The low levels of HeH₃⁴⁺ as an evenly spaced chain

Nuclei 1–4, of charges 1, 1, 2, 1, are fixed on the z axis at 0, 1.2, 2.4 and 3.6. An electron in ℝ³, at distances r₁, …, r₄ from them, has H = −½Δ − 1/r₁ − 1/r₂ − 2/r₃ − 1/r₄ in atomic units. Which levels lie below −1.20125, and in what order?

Bounds are rounded outwards (lower ones down, upper ones up). Gaps come from the printed bounds.

The point group is C∞v, and no two sites are equivalent. Sectors with axial angular momentum 0, 1, 2 are σ, π, δ; π is 2-fold. The second level of σ is called 2σ. One s orbital on each of the 4 sites spans 4×σ, and the 12 p orbitals span 4×σ and 4×π.

The table gives the distances Rᵢⱼ and, from their unrounded values, the potential of the other charges Zⱼ and ⟨H⟩ (rounded up) in each nucleus's own 1s orbital.
site | to 1 | to 2 | to 3 | to 4 | Σ Zⱼ/Rᵢⱼ | 1s energy
1 | 0 | 1.2 | 2.4 | 3.6 | 1.94 | −2.25
2 | 1.2 | 0 | 1.2 | 2.4 | 2.92 | −2.90
3 | 2.4 | 1.2 | 0 | 1.2 | 2.08 | −4.03
4 | 3.6 | 2.4 | 1.2 | 0 | 2.36 | −2.51

By Birman–Schwinger, the levels below −(1.55)²/2 are as many as the eigenvalues above 1.55 of Σ ZᵢPᵢₙ/n, where Zᵢ is site i's charge and Pᵢₙ projects on its shell n of Sturmians (hydrogen orbitals with exponent 1.55) in the inner product of −½Δ + 1.20125. Past shell N, replacing 1/n by 0 can only lower that count, and by 1/(N+1) only raise it. The larger count is finite once 5/(N+1) < 1.55, from N = 3 on. Interval arithmetic gives these numbers of levels in each sector, and of states in all:
N | σ | π | others | states | time
2 | ≥2 | ≥0 | ≥0 | ≥2 | 7 ms
3 | 3–7 | 1–2 | 0 | 5–11 | 30 ms
4 | 4–5 | 1–2 | 0 | 6–9 | 30 ms
6 | 5 | 2 | 0 | 9 | 50 ms
Once angular momentum 3 has no level, the centrifugal term empties all higher ones. So exactly 9 states, not counting spin, lie below −1.20125.

Moving the exponent from 1.55 until a count changes encloses each level E.
level | N=4 (0.2 s) | N=8 (0.2 s) | N=20 (4.7 s) | functions | last gap/(−E)
1σ | [−4.22, −3.83] | [−4.116, −4.060] | [−4.0975, −4.0921] | 840 | 0.1%
2σ | [−2.82, −2.49] | [−2.752, −2.725] | [−2.7439, −2.7418] | 840 | 0.08%
3σ | [−2.22, −1.69] | [−2.076, −2.017] | [−2.0584, −2.0543] | 840 | 0.2%
4σ | [−1.73, −1.28] | [−1.553, −1.493] | [−1.5327, −1.5279] | 840 | 0.3%
5σ | [−1.47, −1.04] | [−1.368, −1.329] | [−1.3573, −1.3553] | 840 | 0.1%
1π | [−1.95, −1.81] | [−1.9186, −1.9116] | [−1.91713, −1.91695] | 760 | 0.009%
2π | [−1.36, −1.11] | [−1.3165, −1.3066] | [−1.31460, −1.31444] | 760 | 0.01%
Of 10 pairs of levels in different sectors, these columns order 7, 10 and 10. N = 20 proves 1σ < 2σ < 3σ < 1π < 4σ < 5σ < 2π.

The first excitation, to 2σ, costs between 1.34 and 1.36.

With all lengths times 2, N = 20 gives 1σ in [−3.054, −3.032], 2σ in [−1.9077, −1.9043], 3σ in [−1.6570, −1.6498], 1π in [−1.39667, −1.39602], 4σ in [−1.4104, −1.4024], 5σ in [−1.1347, −1.1277] and 2π in [−1.06515, −1.06482]. So on the way 1π crosses 4σ.